Is there a gap in a qutrit chain with the moves 01 ↔ 20, 02 ↔ 10 and 11 ↔ 22?

Each site of an infinite chain has the states |0⟩, |1⟩, |2⟩, and H = Σhᵢ, where hᵢ acts on 2 consecutive sites as P₁ + P₂ + P₃ + P₄, with orthogonal projectors on
P₁: 3|01⟩ − 2|20⟩
P₂: |02⟩ − 3|10⟩
P₃: |11⟩ − 2|22⟩
P₄: the span of |12⟩, |21⟩
Bound Δ, the infimum of the positive spectrum over all finite defects and domain walls between zero-energy states.

All bounds are rounded outwards (lower ones down, upper ones up). The percentage width comes from the printed bounds, as does the factor after “at least”, which is rounded down.

The moves conserve the count N(1) + N(2). Up to period 3, the repeating pattern on which no term acts is 0.

Upper bounds. H maps a finite defect in such patterns only to other shapes and positions of it, and any positive level among these is at least Δ (z is the Bloch phase per step, tried at ±1). A search of hundreds of defects for low levels gave this example:
- …000 1 000… and …000 2 000… form a closed class, which travels in steps of 2. On it 130H = [[207,−60−39z⁻¹], [−60−39z,53]]. At z = 1 the lowest level is (130 − 11√130)/130 ≤ 0.0352362.

On 3 sites, h₁+h₂ splits the strings on which it acts into connected classes:
001 020 100: [[90,−60,0], [−60,53,−39], [0,−39,117]]/130, characteristic polynomial x(65x² − 130x + 63), eigenvalues 0, (65 − √130)/65, (65 + √130)/65
002 010 200: [[13,−39,0], [−39,207,−60], [0,−60,40]]/130, characteristic polynomial x(130x² − 260x + 49), eigenvalues 0, 0.211, 1.79
011 022 102 110 201 220: [[116,−52,0,0,−60,0], [−52,117,−39,0,0,0], [0,−39,130,−39,0,0], [0,0,−39,143,0,−52], [−60,0,0,0,130,−60], [0,0,0,−52,−60,144]]/130, eigenvalues 0.179, 0.604, 0.660, 1.34, …
012 202 210: [[220,−60,0], [−60,53,−39], [0,−39,247]]/130, characteristic polynomial (x − 2)(130x² − 260x + 49), eigenvalues 0.211, 1.79, 2
021 101 120: [[143,−39,0], [−39,207,−60], [0,−60,170]]/130, characteristic polynomial (x − 2)(65x² − 130x + 63), eigenvalues (65 − √130)/65, (65 + √130)/65, 2
111 122 221: [[2,−2,−2], [−2,9,0], [−2,0,9]]/5, eigenvalues 1/5, 9/5, 2
112 211 222: [[6,0,−2], [0,6,−2], [−2,−2,8]]/5, eigenvalues 4/5, 6/5, 2
121 (and 1 more with this spectrum): 2

Lower bounds. Let εₘ be the least nonzero level of m consecutive terms with open ends. Terms more than 1 apart commute, so their products are ≥ 0, and ‖h‖ ≤ 1. Squaring the block and adding its translates, as Knabe did, then gives Δ ≥ (mεₘ − 1)/(m − 1), which no length below makes positive. More flexibly, a semidefinite program makes Σᵢⱼhᵢhⱼ/(m − |i − j|) − γΣhᵢ/m + Y⊗1 − 1⊗Y ≥ 0 on the block, where Y acts on the excited states of m − 1 terms, within each class of strings that they connect. Over all translates Y cancels and only distant products are missing, so H² ≥ γH and Δ ≥ γ.
m | largest matrix | εₘ ≥ | in the class of | unknowns in Y | γ | seconds
2 | 6 | 0.1785 | 011 | 5 | fails (≈ −0.60) | 0.02
3 | 12 | 0.1327 | 0011 | 53 | 0.0352361 | 0.07
4 | 30 | 0.1130 | 00011 | – | not run | 0.02
5 | 90 | 0.0895 | 000011 | – | not run | 0.06
6 | 210 | 0.0805 | 0000011 | – | not run | 0.2

What mattered at m = 3. Each version of that inequality is limited by a worst block state (uncertified), whose products at distance 0, 1, … add up to about the best γ, in units of its energy. With Y = 0 it has 25, 54, 21% of its energy on successive terms, whereas Y forces equal shares.
version | % of its energy in the leading parts of h | products by distance | γ
Y = 0 | P₁: 43, P₂: 35, P₃: 22 | 1.000, −1.318, 0.093 | none
no products beyond distance 1 | P₄: 59, P₃: 41 | 1.000, −1.166 | none
full | P₁: 50, P₂: 50 | 1.0000, −0.9648, ≈0 | 0.0352361

So 0.0352361 ≤ Δ ≤ 0.0352362, a width of under 0.001% of the upper bound. The level ε₆ exceeds Δ by a factor of at least 2.2.